Lower bounds from smaller clusters, for charges (+3, −1, −1, −2) of masses (3, 1, 1, 1)

Four point charges move in continuous three-dimensional space, with H = Σ pᵢ²/2mᵢ + Σᵢ<ⱼ qᵢqⱼ/rᵢⱼ and ħ = 1. Particles 1 to 4 have charges +3, −1, −1, −2 and masses 3, 1, 1, 1. E is the bottom of the spectrum, at zero total momentum, with identical particles symmetric in space. Labels such as 12 name groups of particles. Bound E by splitting H.

Bounds are rounded outwards (lower ones down, upper ones up). Gaps, and percentages of them, come from the printed numbers.

If H is split into pieces, E is at least the sum of their ground energies. An attraction −g/r with kinetic energy νk²/2, where the momentum k is conjugate to the separation, has the ground energy −g²/(2ν). An isolated pair has ν = 1/mᵢ + 1/mⱼ:
attracting pairs | g | ν | energy alone
12, 13 | 3 | 4/3 | −3.375
14 | 6 | 4/3 | −13.5

Drop the repulsions (23, 24, 34) and divide each particle's kinetic energy equally among its attractions. Rounded down, the pairs get ν₁₂ = ν₁₃ = ν₁₄ = 10/9, so E ≥ −½[2 × 9/(10/9) + 36/(10/9)] = −24.300. Better, particle 1 gives all to 14. Then ν₁₂ = ν₁₃ = 1; ν₁₄ = 4/3, and E ≥ −½[2 × 9/1 + 36/(4/3)] = −22.500.

At zero total momentum p₁ can be eliminated, and any combination Σcₙpₙ with cⱼ − cᵢ = 1 (and c₁ = 0) is conjugate to the separation of i and j. A semidefinite program picks
k₁₂ = p₂ + 0.112p₃ + 0.053p₄, ν₁₂ = 1.266
k₁₃ = 0.112p₂ + p₃ + 0.053p₄, ν₁₃ = 1.266
k₁₄ = 0.195p₂ + 0.195p₃ + p₄, ν₁₄ = 1.325
To three decimals, Σνk² is 1.332p₂² + 1.332p₃² + 1.332p₄² + 0.668p₂·p₃ + 0.666p₂·p₄ + 0.666p₃·p₄, and twice the kinetic energy is 1.333p₂² + 1.333p₃² + 1.333p₄² + 0.667p₂·p₃ + 0.667p₂·p₄ + 0.667p₃·p₄. Unrounded, the latter minus the former is positive semidefinite. So E ≥ −½[2 × 9/1.266 + 36/1.325] ≥ −20.694.

A triple can also keep part of a repulsion. Each takes a positive part of the kinetic form, which fixes its three ν (rounded here, with their shares of the isolated values; the rest of each is spent in triples that lack that pair). Its energy is at least inf (hφ)/φ for its Hamiltonian h and any φ > 0 (Barta). Here log φ is a polynomial of 255 terms in compactified distances, and Bernstein expansions verify the infimum. With optimized shares:
123: potential −0.93/r₁₂ − 0.93/r₁₃ + 1/r₂₃, with ν₁₂ = 0.7626 (57%), ν₁₃ = 0.7626 (57%), ν₂₃ = 0.9713 (49%). Its pair 12 alone would have −0.5671, and the triple is above −0.5756.
124 (and likewise 134): potential −2.07/r₁₂ − 3/r₁₄ + 2/r₂₄, with ν₁₂ = 0.5626 (42%), ν₁₄ = 0.6666 (50%), ν₂₄ = 0.7186 (36%). Its pair 14 alone would have −6.751, and the triple is above −6.7924.
So E ≥ −0.5756 − 2 × 6.7924 ≥ −14.161.

From above, 200 correlated Gaussians give E ≤ −14.024, in ball arithmetic. Relative to that energy:
pieces | E ≥ | gap | seconds
pairs, equal shares | −24.300 | 73% | –
pairs, tuned shares | −22.500 | 60% | –
pairs, mixed momenta | −20.694 | 48% | 0.02
triples | −14.161 | 0.98% | 35
Thus −14.161 ≤ E ≤ −14.024, from the row for triples. Triples close 98% of the gap that pairs leave.

The rest is uncertified. The triples' own trial energies add up to −14.103, so up to about 42% of their gap comes from bounding them, and the rest from the splitting. With the repulsions dropped, the best triples would give about −20.6. In the Gaussian state the repulsion is 0.301 (23) and 2.60 (24, 34), or 43% of the pairs' gap of 6.670. Each triple's mean in that state exceeds its bound. The last column is the loss, relative to |E|, of the best splitting without that triple and its copies.
triple | mean | excess, over all copies | loss without it
123 | −0.5447 | 0.0309 | 3.2%
124 (×2) | −6.7400 | 0.1048 | 37%

The relaxations' optimal ⟨1/r⟩, beside the Gaussian state's:
pairs | coupling | pairs' optimum | triples' optimum | Gaussians
12, 13 | −3 | 2.37 | 0.70 | 0.703
14 | −6 | 4.53 | 4.4 | 4.45
23 | +1 | dropped | 0.17 | 0.301
24, 34 | +2 | dropped | 0.60 | 0.649